A perturbation series with a proved remainder for a hindered plane rotor

A plane rotor has H = −d²/dθ² + V with V = gP and P = cos θ, on 2π-periodic functions and in units of its rotational constant. E₀ is its lowest energy. Enclose E₀ for every g ≥ 0.

Bounds are rounded outwards (lower ones down, upper ones up). Percentage gaps come from the rounded numbers as printed.

The ground state has no node, so work among states even in θ. Put c = cos θ ∈ [−1, 1].

For W = w(c) sin θ, E₀ lies between the extremes of the local energy of exp(−∫W), U = V + W′ − W², where W′ = cw − (1 − c²)dw/dc. Expand W = gW₁ + g²W₂, and make U constant order by order. At order k, Wₖ′ must be a source's mean minus that source, where ⟨cⁿ⁺²⟩/⟨cⁿ⟩ = (n + 1)/(n + 2) and odd moments vanish.

Order 1. The source is P = c, with mean 0. So W₁′ = −c and W₁ = −sin θ.

Order 2. The source is −W₁² = c² − 1, with mean 1/2 − 1 = −1/2. So W₂′ = 1/2 − c² and W₂ = −(c/2) sin θ.

What remains is U = −g²/2 + g³A − g⁴W₂², with A = −2W₁W₂ = c³ − c. Now
  A + 2/5 = c³ − c + 2/5 = (c − 3/5)²(c + 11/10) + (1/10)(c − 1/5)² ≥ 0
  2/5 − A = −c³ + c + 2/5 = (c + 3/5)²(11/10 − c) + (1/10)(c + 1/5)² ≥ 0
and as |cⁿ sin θ| ≤ √(nⁿ/(n + 1)ⁿ⁺¹), |W₂| ≤ (1/2)(1/2) ≤ √(1/16). So
  −g²/2 − 2g³/5 − g⁴/16 ≤ E₀ ≤ 2g³/5 − g²/2

At three couplings, the last bounds on E₀ and their gap as a share of the second-order term are
g | lower | upper | numerical (uncertified) | size of that term | gap
1/32 | −0.0005006 | −0.0004760 | −0.0004881 | 0.000488 | 5.0%
1/8 | −0.00861 | −0.00703 | −0.00776 | 0.00781 | 20%
1/2 | −0.179 | −0.075 | −0.114 | 0.125 | 83%